Bounds on the spin states of a square of two-orbital ions with three electrons

The cluster has eight orbitals and three electrons, with model parameters in eV:
- ions A, C and D: orbitals a and b at ε = 0; U = 5, J = 0.8
- ion B: orbitals a and b at ε = 0; U = 5, J = 0.8
Each atom has Σ εᵢnᵢ + U Σ nᵢ↑nᵢ↓, plus Kanamori's (U − 5J/2)nᵢnⱼ − 2J Sᵢ·Sⱼ + J(c†ᵢ↑c†ᵢ↓cⱼ↓cⱼ↑ + h.c.) for each pair of its orbitals. The hopping −t Σσ (c†ᵢσ cⱼσ + h.c.) has t = 0.8 for A(a)–B(a), B(a)–C(a), C(a)–D(a) and A(a)–D(a); t = 0.2 for A(b)–B(b), B(b)–C(b), C(b)–D(b) and A(b)–D(b).

E(S) is this finite model's lowest energy with total spin S. Which spin is lowest, and how much of the Hilbert space does a proof need?

Bounds are rounded outwards (lower ones down, upper ones up, after a tiny safety margin that can shift even round values). Differences and percentages come from the printed numbers.

Write n(s) for an atom with n electrons and spin s. The atomic multiplets used below are
- A, C and D: 0(0) at 0; 1(1/2) at 0; 2(1) at 2.6; 2(0) at 4.2 and 5.8; 3(1/2) at 11
- B: 0(0) at 0; 1(1/2) at 0

Sort the states of spin S into classes by the multiplet on each atom, merging classes that differ by a symmetry of the bond pattern. If a state's parts have lengths xₖ, then ⟨H⟩ ≥ Σ fₖxₖ² − 2Σ τₖₗxₖxₗ, where fₖ is class k's atomic energy and τₖₗ, for l < k, is the norm of the hopping between two classes. So this comparison matrix's lowest eigenvalue bounds E(S) from below. H also conserves the parity of the electron count in each of {A(a), B(a), C(a), D(a)} and {A(b), B(b), C(b), D(b)}, so each parity sector can have its own matrix, and E(S) is at least the least of their bounds. Numerically a lowest state lies in (even, odd) for S = 1/2 and (odd, even) for S = 3/2. There the matrix has eight classes for S = 1/2 and three classes for S = 3/2. Hopping within a class lowers f by the amount shown.

class | A B C D | f | τ to earlier rows, S = 1/2 | τ to earlier rows, S = 3/2 | x² at the bound, S = 1/2 | true weight
1 | 1(1/2) 1(1/2) 1(1/2) 0(0) | 0 | 1.24 within | 1.60 within | 0.743 | 0.803
2 | 2(1) 0(0) 1(1/2) 0(0) | 2.6 | 1.18 to 1 | 1.62 to 1 | 0.061 | 0.060
3 | 2(1) 1(1/2) 0(0) 0(0) | 2.6 | 1.00 to 1, 1.13 to 2, 0.100 within | 0.849 to 1, 0.283 to 2, 0.800 within | 0.074 | 0.062
4 | 2(0) 0(0) 1(1/2) 0(0) | 4.2 | 1.43 to 1 | no such state | 0.044 | 0.026
5 | 2(0) 1(1/2) 0(0) 0(0) | 4.2 | 1.01 to 1, 0.714 to 3, 1.13 to 4, 0.500 within | no such state | 0.046 | 0.026
6 | 2(0) 0(0) 1(1/2) 0(0) | 5.8 | 1.18 to 1 | no such state | 0.015 | 0.011
7 | 2(0) 1(1/2) 0(0) 0(0) | 5.8 | 0.837 to 1, 0.693 to 3, 0.412 to 5, 0.283 to 6, 0.100 within | no such state | 0.015 | 0.011
8 | 3(1/2) 0(0) 0(0) 0(0) | 11 | 1.39 to 3, 0.825 to 5, 0.200 to 7 | no such state | 0.002 | 0.001

With their entries unrounded, the matrices' lowest eigenvalues are at least −2.780 and −2.349. Next, keep all states below a cut in f. Alone they give an upper bound. Keeping their coupling to the rest, whose own block is replaced by floors from its comparison matrix, gives a lower bound. For S = 1/2 the cuts keep 64, 88 and 160 of 168 states. The last row is a verified diagonalization, and the others took 0.2 s in all.

method | E(1/2) | E(3/2)
classes by charge alone | ≥ −2.836 | ≥ −2.640
classes by multiplet | ≥ −3.154 | ≥ −2.640
classes by multiplet and parity | ≥ −2.936 | ≥ −2.349
cut at 1 eV | [−2.503, −1.385] | [−1.601, −1.599]
cut at 3 eV | [−2.250, −1.740] | [−1.601, −1.599]
cut at 6 eV | [−2.199, −2.182] | [−1.601, −1.599]
all states | [−2.1989, −2.1988] | [−1.6001, −1.5999]

For S = 1/2 the multiplet bound in the sector shown misses the last row's upper end by 0.5812 eV, or 26% of |E(1/2)|, which measures the gain from hopping. Making the true state's couplings between classes all negative changes nothing, so the slack comes from its parts not attaining the norms and floors. Finer classes needn't help: for S = 1/2, splitting the charge classes by multiplet lowers the bound. The ground state is a doublet, and the quartet is 598.7 to 599.0 meV higher. Given its upper bound, the rows down to the cut at 1 eV already exclude the other spin shown.

With every hopping scaled, the bound by multiplet and parity and a numerical eigenvector give these brackets.

factor | E(1/2) | E(3/2) | width/|E(1/2)|
0.25 | [−0.481, −0.387] | [−0.471, −0.399] | 24%
0.5 | [−1.179, −0.892] | [−1.046, −0.799] | 32%
1.5 | [−4.920, −3.713] | [−3.741, −2.399] | 33%
2 | [−7.001, −5.331] | [−5.170, −3.199] | 31%